Raising a lower bound one three-body moment at a time: one C–H σ bond and one Ge–H σ bond of methylgermane

Methylgermane (CH₆Ge, SMILES C[GeH3]). Bond lengths in Å: C–H5 1.09; Ge–H6 1.49. We keep 4 electrons in 4 localized RHF/def2-SVP orbitals, and freeze the other 40. Filled in the mean field: 1 = σ(C–H5), 2 = σ(Ge–H6). Empty: 3 = σ*(Ge–H6), 4 = σ*(C–H5).

Let a_p and b_p remove an up and a down electron from orbital p, and E_pq = a_p†a_q + b_p†b_q. Then H = Σ h_pq E_pq + ½ Σ (pq|rs) (E_pq E_rs − δ_qr E_ps) is defined by these rounded integrals, with h_pq = h_qp and (pq|rs) = (qp|rs) = (rs|pq). Any others are set to zero. That can drop small repulsion integrals, apart from their mean field, which we add to h. With that and the rounding, this H is only a model of the active space. Energies are in millihartree.
h11 = −1681, h22 = −1458, h33 = −817, h44 = −816, h12 = 13, h13 = −15, h14 = −37, h23 = 45, h24 = 3, h34 = 29
(11|11) = 686, (11|22) = 168, (11|33) = 195, (11|44) = 628, (22|22) = 577, (22|33) = 482, (22|44) = 170, (33|33) = 448, (33|44) = 195, (44|44) = 630
(13|13) = 5, (14|14) = 151, (23|23) = 112, (34|34) = 3
(11|12) = 2, (11|13) = 38, (11|14) = −5, (11|23) = 22, (11|24) = −9, (11|34) = 9, (22|12) = 3, (22|13) = −14, (22|14) = 21, (22|23) = −89, (22|24) = 12, (22|34) = −10, (33|13) = −13, (33|14) = 20, (33|23) = −67, (33|24) = 9, (33|34) = −8, (44|12) = 2, (44|13) = 34, (44|14) = −8, (44|23) = 21, (44|24) = −9, (44|34) = 10
(12|14) = −3, (12|23) = −5, (13|23) = 2, (13|34) = 2, (14|23) = 2, (14|24) = 2, (14|34) = 14, (23|24) = −6, (23|34) = 5

E₀ is the lowest energy of this finite-basis H for N↑ = 2 up and N↓ = 2 down electrons. Write u_p = a_p†a_p and d_p = b_p†b_p for the occupations. ⟨H⟩ is linear in the moments, the expectation values of normal-ordered products, which make up the reduced density matrices (RDMs). As H is real, we can take the state to be real, so that a product and its adjoint have the same moment. We also average every state over exchanging up and down, so that ⟨d1⟩ = ⟨u1⟩ and so on. Minimizing ⟨H⟩ over all values of the moments that meet a chosen set of necessary conditions is a semidefinite program, and gives a lower bound (the variational 2-RDM method, or bootstrap).

The N-representability conditions that we impose are:
- Sum rules: ⟨(N↑ − 2)X⟩ = ⟨(N↓ − 2)X⟩ = 0, where X is 1, a_p†a_q or b_p†b_q.
- Products of occupations have the moments of some probability distribution over determinants. Any other moment has the box bounds ±0.5.
- The square O†O has ⟨O†O⟩ ≥ 0 for every real combination O of the operators in a chosen basis, so that their moment matrix ⟨A†B⟩ is positive semidefinite. It has a block for each way of changing N↑ and N↓, up to exchanging them: a†a (with b†b and 1), a†b, aa, ba, a†a†, a†b†, a and a†. Complete blocks give the P (pair), Q (hole pair) and G (particle–hole) conditions.

This H is small enough to diagonalize, so we do that first. To make a trial state, we take the main kets of the exact lowest state, and optimize and round their amplitudes. This trial state, which we don't normalize, gives an upper bound. In its kets, pq creates the singlet pair a_p†b_q† + a_q†b_p†, and pp creates a_p†b_p†.
ψ = 100|11 22⟩ − 9|11 33⟩ − 9|22 44⟩
Its energy is U ≈ −4366.207, and its correlation energy, counted from its first ket, is 23. The orbitals hold 1.98, 1.98, 0.02 and 0.02 electrons. By the gap we mean U minus the lower bound, and by a gain or loss a rise or fall of the lower bound.

Let T be a product that moves one or two electrons, and let Π project on a pattern of occupations of some spin orbitals that T leaves alone, its spectators. The Cauchy–Schwarz inequality gives |⟨ΠT⟩| ≤ √(⟨ΠT†T⟩⟨ΠTT†⟩), which is the condition from a 2×2 moment matrix. For T = a1†a2, say, T†T = u2(1 − u1) and TT† = u1(1 − u2). So the right side has the probabilities of the determinants that ΠT acts on and leads to, and our distribution gives both. With one spectator for a T that moves two electrons, or two for a T that moves one, the left sides for all the patterns share a single new three-body moment z: the average of T times the spectators' occupations. Each confines z to an interval, and if the intervals don't meet, the minimizer is ruled out.

We start with these operators in the basis:
Complete blocks: aa, ba
The bound is then −4425.8.

At each step we add one three-body moment with its inequalities. A candidate's conflict is the highest lower end of its intervals minus the lowest upper end, which is never positive in a true state. We work it out for every new moment whose patterns can all occur. Where it is positive, we shortlist the moments with the largest conflicts, the best by a cheap score that uses ψ, and a few at random. We try each candidate by solving again, and keep the best. Those that we show or work through are picked afterwards: the winner, and a random sample of the others. Choices are made before rounding, and ties or very near ties are broken arbitrarily. Gains, losses and computed bounds follow from the rounded gaps, so a very small gain or loss shows as zero. Moments, matrix entries, weights and other diagnostics are each rounded from unrounded values, so they can disagree in the last digits, or show as zero when small. Numbers are computed in floating point unless they are called proved. Proved bounds are rounded outwards, and the windows between them come from the printed numbers, as do percentages. By the minimizer we mean the optimal moments, taken near their analytic centre if they aren't unique.

Step 1. The gap is 59.6. We try 19 candidates, and show 6.
The off-diagonal moments that lower the minimizer's energy most, relative to ψ, are ⟨d2a2†a3⟩ = 0.09 (0.00 in ψ; coefficient −356 in ⟨H⟩, counting every term with this moment), ⟨d1a1†a3⟩ = −0.11 (0.00 in ψ; coefficient 152 in ⟨H⟩), ⟨d1a2†a3⟩ = −0.19 (0.00 in ψ; coefficient 88 in ⟨H⟩) and ⟨a2†b2†b3a3⟩ = −0.15 (−0.09 in ψ; coefficient 224 in ⟨H⟩).
The minimizer's likeliest determinants, leaving out mirror images, have these probabilities (and in ψ): u1u2d1d2 0.93 (0.98), u1u3d1d3 0.023 (0.0080), u1u2d1d3 0.018 (0.0000), u1u4d2d4 0.0055 (0.0000), u1u3d2d3 0.0005 (0.0000), u3u4d3d4 0.0005 (0.0000), u2u4d2d4 0.0003 (0.0080).
(a) Take T = a1†a2 and z = ⟨u4d2T⟩. The minimizer has ⟨T⟩ = −0.01 (0.000 in ψ; coefficient 52 in ⟨H⟩), ⟨u4T⟩ = −0.01 (0.000 in ψ; coefficient 0 in ⟨H⟩) and ⟨d2T⟩ = −0.27 (0.00 in ψ; coefficient 12 in ⟨H⟩).
For u4 = 1 and d2 = 1, |z| ≤ √(0.00029 × 0.0055) = 0.00.
For u4 = 1 and d2 = 0, |⟨u4T⟩ − z| ≤ √(0.0057 × 0) = 0.00, so −0.01 ≤ z ≤ −0.01.
For u4 = 0 and d2 = 1, |⟨d2T⟩ − z| ≤ √(0 × 0.018) = 0.00, so −0.27 ≤ z ≤ −0.27.
For u4 = 0 and d2 = 0, |⟨T⟩ − ⟨u4T⟩ − ⟨d2T⟩ + z| ≤ √(0.00050 × 0.023) = 0.00, so −0.27 ≤ z ≤ −0.27.
The conflict is 0.27, and adding z gains 1.5.
(b) Take T = a2†b3†b2a4 and z = ⟨d1T⟩. The minimizer has ⟨T⟩ = 0.0021 (0.0000 in ψ; coefficient −24 in ⟨H⟩).
For d1 = 1, |z| ≤ √(0 × 0.018) = 0.0000.
For d1 = 0, |⟨T⟩ − z| ≤ √(0.0057 × 0) = 0.0000, so 0.0021 ≤ z ≤ 0.0021.
The conflict is 0.0021, and adding z gains 0.1.
Other candidates:
T | spectators | conflict | gain
a1†a2 | u3, d1 | 0.25 | 1.4
a1†a2 | d1, d2 | 0.50 | 1.6
a2†a3 | d1, d4 | 0.13 | 34.8
a2†a3 | d2, d3 | 0.13 | 34.9
We keep T = a2†a3 with spectators d2 and d3.

Step 2. The gap is 24.70. We try 17 candidates, and show 8.
(a) Take T = a1†a2 and z = ⟨d1d2T⟩. The minimizer has ⟨T⟩ = −0.01 (0.000 in ψ; coefficient 52 in ⟨H⟩), ⟨d1T⟩ = 0.23 (0.00 in ψ; coefficient 8 in ⟨H⟩) and ⟨d2T⟩ = −0.26 (0.00 in ψ; coefficient 12 in ⟨H⟩).
For d1 = 1 and d2 = 1, |z| ≤ √(0.00052 × 0.00019) = 0.00.
For d1 = 1 and d2 = 0, |⟨d1T⟩ − z| ≤ √(0.0082 × 0.0084) = 0.01, so 0.22 ≤ z ≤ 0.24.
For d1 = 0 and d2 = 1, |⟨d2T⟩ − z| ≤ √(0.0029 × 0.0082) = 0.00, so −0.26 ≤ z ≤ −0.26.
For d1 = 0 and d2 = 0, |⟨T⟩ − ⟨d1T⟩ − ⟨d2T⟩ + z| ≤ √(0.00013 × 0.00040) = 0.00, so −0.02 ≤ z ≤ −0.02.
The conflict is 0.48, and adding z gains 0.72.
(b) Take T = a1†a3 and z = ⟨d1d2T⟩. The minimizer has ⟨T⟩ = −0.017 (0.000 in ψ; coefficient −60 in ⟨H⟩), ⟨d1T⟩ = −0.117 (0.00 in ψ; coefficient 152 in ⟨H⟩) and ⟨d2T⟩ = 0.073 (0.00 in ψ; coefficient −56 in ⟨H⟩).
For d1 = 1 and d2 = 1, |z| ≤ √(0.00052 × 0.97) = 0.022.
For d1 = 1 and d2 = 0, |⟨d1T⟩ − z| ≤ √(0.0051 × 0.00019) = 0.001, so −0.118 ≤ z ≤ −0.116.
For d1 = 0 and d2 = 1, |⟨d2T⟩ − z| ≤ √(0.00013 × 0.0041) = 0.001, so 0.072 ≤ z ≤ 0.074.
For d1 = 0 and d2 = 0, |⟨T⟩ − ⟨d1T⟩ − ⟨d2T⟩ + z| ≤ √(0.00050 × 0.00040) = 0.000, so −0.027 ≤ z ≤ −0.027.
The conflict is 0.188, and adding z gains 13.30.
Other candidates:
T | spectators | conflict | gain
a1†a2 | u3, d2 | 0.25 | 0.26
a1†a2 | d1, d3 | 0.24 | 0.54
a1†a2 | d1, d4 | 0.24 | 0.40
a1†b1†b2a2 | u4 | 0.50 | 0.09
a1†b2†b1a2 | u3 | 0.49 | 0.03
a1†b3†b2a2 | u4 | 0.056 | 0.07
We keep T = a1†a3 with spectators d1 and d2.

Step 3. The gap is 11.40. We try 16 candidates, and show 6.
Off the diagonal, the energy is lowered most by ⟨a1†b1†b4a4⟩ = −0.111 (−0.089 in ψ; coefficient 302 in ⟨H⟩), ⟨d2a1†a2⟩ = −0.43 (0.00 in ψ; coefficient 12 in ⟨H⟩), ⟨d2a1†a4⟩ = −0.05 (0.00 in ψ; coefficient 84 in ⟨H⟩) and ⟨d1a2†a4⟩ = 0.05 (0.00 in ψ; coefficient −36 in ⟨H⟩).
(a) Take T = a1†a2 and z = ⟨d1d2T⟩. The minimizer has ⟨T⟩ = −0.01 (0.000 in ψ; coefficient 52 in ⟨H⟩), ⟨d1T⟩ = 0.42 (0.00 in ψ; coefficient 8 in ⟨H⟩) and ⟨d2T⟩ = −0.43 (0.00 in ψ; coefficient 12 in ⟨H⟩).
For d1 = 1 and d2 = 1, |z| ≤ √(0.000027 × 0.000030) = 0.00.
For d1 = 1 and d2 = 0, |⟨d1T⟩ − z| ≤ √(0.0047 × 0.0029) = 0.00, so 0.42 ≤ z ≤ 0.42.
For d1 = 0 and d2 = 1, |⟨d2T⟩ − z| ≤ √(0.0015 × 0.0047) = 0.00, so −0.43 ≤ z ≤ −0.43.
For d1 = 0 and d2 = 0, |⟨T⟩ − ⟨d1T⟩ − ⟨d2T⟩ + z| ≤ √(0.000005 × 0.00015) = 0.00, so 0.00 ≤ z ≤ 0.00.
The conflict is 0.85, and adding z gains 0.96.
(b) Take T = a1†a2 and z = ⟨d2d4T⟩. The minimizer has ⟨T⟩ = −0.01 (0.000 in ψ; coefficient 52 in ⟨H⟩), ⟨d2T⟩ = −0.43 (0.00 in ψ; coefficient 12 in ⟨H⟩) and ⟨d4T⟩ = 0.00 (0.0000 in ψ; coefficient 8 in ⟨H⟩).
For d2 = 1 and d4 = 1, |z| ≤ √(0.0015 × 0.0037) = 0.00.
For d2 = 1 and d4 = 0, |⟨d2T⟩ − z| ≤ √(0.000027 × 0.0011) = 0.00, so −0.43 ≤ z ≤ −0.43.
For d2 = 0 and d4 = 1, |⟨d4T⟩ − z| ≤ √(0.0037 × 0.00015) = 0.00, so 0.00 ≤ z ≤ 0.00.
For d2 = 0 and d4 = 0, |⟨T⟩ − ⟨d2T⟩ − ⟨d4T⟩ + z| ≤ √(0.0011 × 0.0029) = 0.00, so −0.42 ≤ z ≤ −0.42.
The conflict is 0.43, and adding z gains 0.90.
Other candidates:
T | spectators | conflict | gain
a1†a2 | u3, d2 | 0.43 | 0.72
a1†b2†b1a2 | u3 | 0.50 | 0.10
a1†b2†b1a2 | u4 | 0.50 | 0.10
a2†b4†b2a4 | u3 | 0.0019 | 0.03
We keep T = a1†a2 with spectators d1 and d2.

Step 4. The gap is 10.44. We try 16 candidates, and show 8.
The minimizer's likeliest determinants, leaving out mirror images, have these probabilities (and in ψ): u1u2d1d2 0.98 (0.98), u2u4d2d4 0.0050 (0.0080), u1u3d1d3 0.0032 (0.0080), u1u4d2d4 0.0026 (0.0000), u3u4d3d4 0.0024 (0.0000), u1u3d2d3 0.0014 (0.0000).
(a) Take T = a1†a4 and z = ⟨u2d2T⟩. The minimizer has ⟨T⟩ = −0.023 (0.000 in ψ; coefficient −148 in ⟨H⟩), ⟨u2T⟩ = −0.021 (0.000 in ψ; coefficient 84 in ⟨H⟩) and ⟨d2T⟩ = −0.069 (0.00 in ψ; coefficient 84 in ⟨H⟩).
For u2 = 1 and d2 = 1, |z| ≤ √(0.00497 × 0.98) = 0.070.
For u2 = 1 and d2 = 0, |⟨u2T⟩ − z| ≤ √(0.0026 × 0.000023) = 0.000, so −0.021 ≤ z ≤ −0.021.
For u2 = 0 and d2 = 1, |⟨d2T⟩ − z| ≤ √(0.0000010 × 0.0015) = 0.000, so −0.069 ≤ z ≤ −0.069.
For u2 = 0 and d2 = 0, |⟨T⟩ − ⟨u2T⟩ − ⟨d2T⟩ + z| ≤ √(0.0025 × 0.0032) = 0.003, so −0.070 ≤ z ≤ −0.064.
The conflict is 0.048, and adding z gains 2.59.
(b) Take T = a1†a4 and z = ⟨d1d2T⟩. The minimizer has ⟨T⟩ = −0.023 (0.000 in ψ; coefficient −148 in ⟨H⟩), ⟨d1T⟩ = 0.026 (0.000 in ψ; coefficient −20 in ⟨H⟩) and ⟨d2T⟩ = −0.069 (0.00 in ψ; coefficient 84 in ⟨H⟩).
For d1 = 1 and d2 = 1, |z| ≤ √(0 × 0.98) = 0.000.
For d1 = 1 and d2 = 0, |⟨d1T⟩ − z| ≤ √(0.0028 × 0.0032) = 0.003, so 0.023 ≤ z ≤ 0.029.
For d1 = 0 and d2 = 1, |⟨d2T⟩ − z| ≤ √(0.0050 × 0.0015) = 0.003, so −0.072 ≤ z ≤ −0.066.
For d1 = 0 and d2 = 0, |⟨T⟩ − ⟨d1T⟩ − ⟨d2T⟩ + z| ≤ √(0.0024 × 0) = 0.000, so −0.020 ≤ z ≤ −0.020.
The conflict is 0.089, and adding z gains 2.37.
Other candidates:
T | spectators | conflict | gain
a1†a4 | u3, d2 | 0.048 | 2.59
a1†b1†b2a2 | u3 | 0.50 | 0.44
a1†b1†b2a2 | u4 | 0.50 | 0.44
a1†b1†b4a4 | u2 | 0.040 | 1.44
a1†b2†b1a2 | u3 | 0.50 | 0.11
a1†b3†b4a3 | u2 | 0.00027 | 0.00
We keep T = a1†a4 with spectators u2 and d2.

Step 5. The gap is 7.85. We try 15 candidates, and show 8.
Off the diagonal, the energy is lowered most by ⟨a1†b1†b4a4⟩ = −0.107 (−0.089 in ψ; coefficient 302 in ⟨H⟩), ⟨d2a2†a4⟩ = −0.07 (0.00 in ψ; coefficient 48 in ⟨H⟩), ⟨d1a2†a4⟩ = 0.05 (0.00 in ψ; coefficient −36 in ⟨H⟩) and ⟨d1a1†a3⟩ = −0.009 (0.000 in ψ; coefficient 152 in ⟨H⟩).
(a) Take T = a2†a4 and z = ⟨d1d4T⟩. The minimizer has ⟨T⟩ = −0.006 (0.000 in ψ; coefficient 12 in ⟨H⟩), ⟨d1T⟩ = 0.053 (0.00 in ψ; coefficient −36 in ⟨H⟩) and ⟨d4T⟩ = 0.003 (0.0000 in ψ; coefficient −36 in ⟨H⟩).
For d1 = 1 and d4 = 1, |z| ≤ √(0.00015 × 0) = 0.000.
For d1 = 1 and d4 = 0, |⟨d1T⟩ − z| ≤ √(0 × 0.98) = 0.000, so 0.053 ≤ z ≤ 0.053.
For d1 = 0 and d4 = 1, |⟨d4T⟩ − z| ≤ √(0.0068 × 0) = 0.000, so 0.003 ≤ z ≤ 0.003.
For d1 = 0 and d4 = 0, |⟨T⟩ − ⟨d1T⟩ − ⟨d4T⟩ + z| ≤ √(0 × 0.000075) = 0.000, so 0.062 ≤ z ≤ 0.062.
The conflict is 0.062, and adding z gains 3.31.
(b) Take T = a1†b2†b1a2 and z = ⟨u3T⟩. The minimizer has ⟨T⟩ = 0.27 (0.00 in ψ; coefficient 0 in ⟨H⟩).
For u3 = 1, |z| ≤ √(0.0017 × 0.0017) = 0.00.
For u3 = 0, |⟨T⟩ − z| ≤ √(0.0034 × 0.0034) = 0.00, so 0.27 ≤ z ≤ 0.27.
The conflict is 0.27, and adding z gains 0.04.
Other candidates:
T | spectators | conflict | gain
a2†a4 | u1, d2 | 0.062 | 2.94
a2†a4 | d1, d2 | 0.12 | 3.26
a2†a4 | d2, d4 | 0.069 | 3.28
a3†a4 | u2, d2 | 0.0025 | 0.16
a1†b2†b1a2 | u4 | 0.27 | 0.04
a2†b2†b3a3 | u1 | 0.044 | 0.96
We keep T = a2†a4 with spectators d1 and d4.

Step 6. The gap is 4.54. We try 15 candidates, and show 7.
(a) Take T = a1†b1†b2a2 and z = ⟨u3T⟩. The minimizer has ⟨T⟩ = 0.50 (0.00 in ψ; coefficient 0 in ⟨H⟩).
For u3 = 1, |z| ≤ √(0 × 0.0021) = 0.00.
For u3 = 0, |⟨T⟩ − z| ≤ √(0.000049 × 0) = 0.00, so 0.50 ≤ z ≤ 0.50.
The conflict is 0.50, and adding z gains 0.56.
(b) Take T = a1†b1†b2a2 and z = ⟨u4T⟩. The minimizer has ⟨T⟩ = 0.50 (0.00 in ψ; coefficient 0 in ⟨H⟩).
For u4 = 1, |z| ≤ √(0.000049 × 0) = 0.00.
For u4 = 0, |⟨T⟩ − z| ≤ √(0 × 0.0021) = 0.00, so 0.50 ≤ z ≤ 0.50.
The conflict is 0.50, and adding z gains 0.56.
Other candidates:
T | spectators | conflict | gain
a1†b1†b4a4 | u2 | 0.086 | 2.34
a1†b2†b1a2 | u4 | 0.31 | 0.03
a2†b2†b3a3 | u1 | 0.051 | 1.15
a2†b2†b4a3 | u1 | 0.056 | 0.82
a2†b2†b4a3 | u4 | 0.056 | 0.82
We keep T = a1†b1†b4a4 with spectator u2.

Step 7. The gap is 2.203. We try 17 candidates, and show 9.
Off the diagonal, the energy is lowered most by ⟨a2†b2†b3a3⟩ = −0.095 (−0.089 in ψ; coefficient 224 in ⟨H⟩), ⟨d1a1†a3⟩ = −0.009 (0.000 in ψ; coefficient 152 in ⟨H⟩), ⟨d2a2†a3⟩ = 0.0024 (0.0000 in ψ; coefficient −356 in ⟨H⟩) and ⟨a1†b2†b3a2⟩ = 0.032 (0.000 in ψ; coefficient −20 in ⟨H⟩).
The minimizer's likeliest determinants, leaving out mirror images, have these probabilities (and in ψ): u1u2d1d2 0.98 (0.98), u2u4d2d4 0.0079 (0.0080), u1u3d1d3 0.0053 (0.0080), u1u3d2d3 0.0016 (0.0000), u3u4d3d4 0.0005 (0.0000).
(a) Take T = a1†a4 and z = ⟨u2d3T⟩. The minimizer has ⟨T⟩ = −0.0034 (0.0000 in ψ; coefficient −148 in ⟨H⟩), ⟨u2T⟩ = −0.0049 (0.000 in ψ; coefficient 84 in ⟨H⟩) and ⟨d3T⟩ = −0.0005 (0.0000 in ψ; coefficient 80 in ⟨H⟩).
For u2 = 1 and d3 = 1, |z| ≤ √(0.0000040 × 0.00010) = 0.0000.
For u2 = 1 and d3 = 0, |⟨u2T⟩ − z| ≤ √(0.007910 × 0.983) = 0.0882, so −0.0931 ≤ z ≤ 0.0833.
For u2 = 0 and d3 = 1, |⟨d3T⟩ − z| ≤ √(0.00057 × 0.0069) = 0.0020, so −0.0025 ≤ z ≤ 0.0015.
For u2 = 0 and d3 = 0, |⟨T⟩ − ⟨u2T⟩ − ⟨d3T⟩ + z| ≤ √(0.000021 × 0.000030) = 0.0000, so −0.0020 ≤ z ≤ −0.0020.
The conflict is 0.0020, and adding z gains 0.118.
(b) Take T = a1†b2†b3a2 and z = ⟨u4T⟩. The minimizer has ⟨T⟩ = 0.032 (0.000 in ψ; coefficient −20 in ⟨H⟩).
For u4 = 1, |z| ≤ √(0.0000040 × 0.000010) = 0.000.
For u4 = 0, |⟨T⟩ − z| ≤ √(0.0016 × 0.000030) = 0.000, so 0.032 ≤ z ≤ 0.032.
The conflict is 0.032, and adding z gains 0.306.
Other candidates:
T | spectators | conflict | gain
a3†a4 | u2, d4 | 0.0030 | 0.140
a1†b1†b2a2 | u3 | 0.50 | 0.518
a1†b1†b2a2 | u4 | 0.50 | 0.518
a1†b2†b1a2 | u3 | 0.20 | 0.008
a1†b2†b3a2 | d4 | 0.032 | 0.305
a1†b2†b4a2 | u4 | 0.056 | 0.026
a2†b2†b3a3 | u1 | 0.020 | 0.365
We keep T = a1†b1†b2a2 with spectator u3.

Step 8. The gap is 1.685. We try 15 candidates, and show 10.
(a) Take T = a1†b2†b3a2 and z = ⟨d1T⟩. The minimizer has ⟨T⟩ = 0.032 (0.000 in ψ; coefficient −20 in ⟨H⟩).
For d1 = 1, |z| ≤ √(0.0015 × 0.000039) = 0.000.
For d1 = 0, |⟨T⟩ − z| ≤ √(0.000010 × 0) = 0.000, so 0.032 ≤ z ≤ 0.032.
The conflict is 0.032, and adding z gains 0.308.
(b) Take T = a2†b2†b3a3 and z = ⟨u1T⟩. The minimizer has ⟨T⟩ = −0.093 (−0.089 in ψ; coefficient 224 in ⟨H⟩).
For u1 = 1, |z| ≤ √(0.00515 × 0.98) = 0.071.
For u1 = 0, |⟨T⟩ − z| ≤ √(0.00051 × 0.0079) = 0.002, so −0.095 ≤ z ≤ −0.091.
The conflict is 0.020, and adding z gains 0.330.
Other candidates:
T | spectators | conflict | gain
a1†a3†a4a2 | d4 | 0.0061 | 0.044
a1†b2†b1a2 | u3 | 0.19 | 0.007
a1†b2†b1a2 | u4 | 0.19 | 0.007
a1†b2†b3a2 | u3 | 0.032 | 0.309
a1†b2†b3a2 | d4 | 0.032 | 0.308
a1†b2†b4a2 | u4 | 0.064 | 0.033
a1†b2†b4a2 | d1 | 0.064 | 0.033
a1†b3†b2a3 | u4 | 0.0023 | 0.033
We keep T = a2†b2†b3a3 with spectator u1.

Step 9. The gap is 1.355. We try 15 candidates, and show 9.
(a) Take T = a1†b2†b1a3 and z = ⟨u4T⟩. The minimizer has ⟨T⟩ = −0.065 (0.00 in ψ; coefficient 0 in ⟨H⟩).
For u4 = 1, |z| ≤ √(0.000068 × 0) = 0.000.
For u4 = 0, |⟨T⟩ − z| ≤ √(0.000045 × 0.0000070) = 0.000, so −0.065 ≤ z ≤ −0.065.
The conflict is 0.065, and adding z gains 0.027.
(b) Take T = a2†b2†b4a3 and z = ⟨d1T⟩. The minimizer has ⟨T⟩ = 0.0178 (0.000 in ψ; coefficient −24 in ⟨H⟩).
For d1 = 1, |z| ≤ √(0.0000015 × 0.98) = 0.0012.
For d1 = 0, |⟨T⟩ − z| ≤ √(0.00034 × 0.0000070) = 0.0000, so 0.0178 ≤ z ≤ 0.0178.
The conflict is 0.0166, and adding z gains 0.170.
Other candidates:
T | spectators | conflict | gain
a1†a4 | d1, d2 | 0.0022 | 0.042
a2†a3 | u4, d4 | 0.0020 | 0.051
a1†b2†b1a2 | u4 | 0.26 | 0.005
a1†b2†b1a3 | u2 | 0.065 | 0.027
a1†b2†b1a3 | d3 | 0.065 | 0.027
a1†b2†b1a3 | d4 | 0.065 | 0.027
a1†b2†b4a2 | d3 | 0.035 | 0.012
We keep T = a2†b2†b4a3 with spectator d1.

With 9 three-body moments, the bound is −4367.392 and the gap is 1.185. We stop here to keep the program small. This is what each of the earlier moments is now worth:
T | spectators | gain when added | loss if removed now
a2†a3 | d2, d3 | 34.9 | 40.3
a1†a3 | d1, d2 | 13.30 | 13.80
a1†a2 | d1, d2 | 0.96 | 2.00
a1†a4 | u2, d2 | 2.59 | 5.14
a2†a4 | d1, d4 | 3.31 | 3.36
a1†b1†b4a4 | u2 | 2.34 | 1.627
a1†b1†b2a2 | u3 | 0.518 | 0.460
a2†b2†b3a3 | u1 | 0.330 | 0.308
Adding all the 231 other such moments whose patterns can all occur would leave a gap of 0.447.
For comparison, complete P, Q and G conditions with our distribution over determinants but none of these inequalities would leave a gap of 0.388. Adding the T1 and T2 conditions as well, ⟨O†O + OO†⟩ ≥ 0 for every cubic O, would leave 0.359.

The sum-of-squares certificate for the conditions that we chose, rounded to rational numbers and verified in exact arithmetic, proves E₀ ≥ −4367.393.

With the trial state, we have proved −4367.393 ≤ E₀ ≤ −4366.206, a window of 1.187, or 5.2% of ψ's correlation energy. Our earlier diagonalization gave E₀ ≈ −4366.565, so the lower bound is off by 0.828 and the upper by 0.359.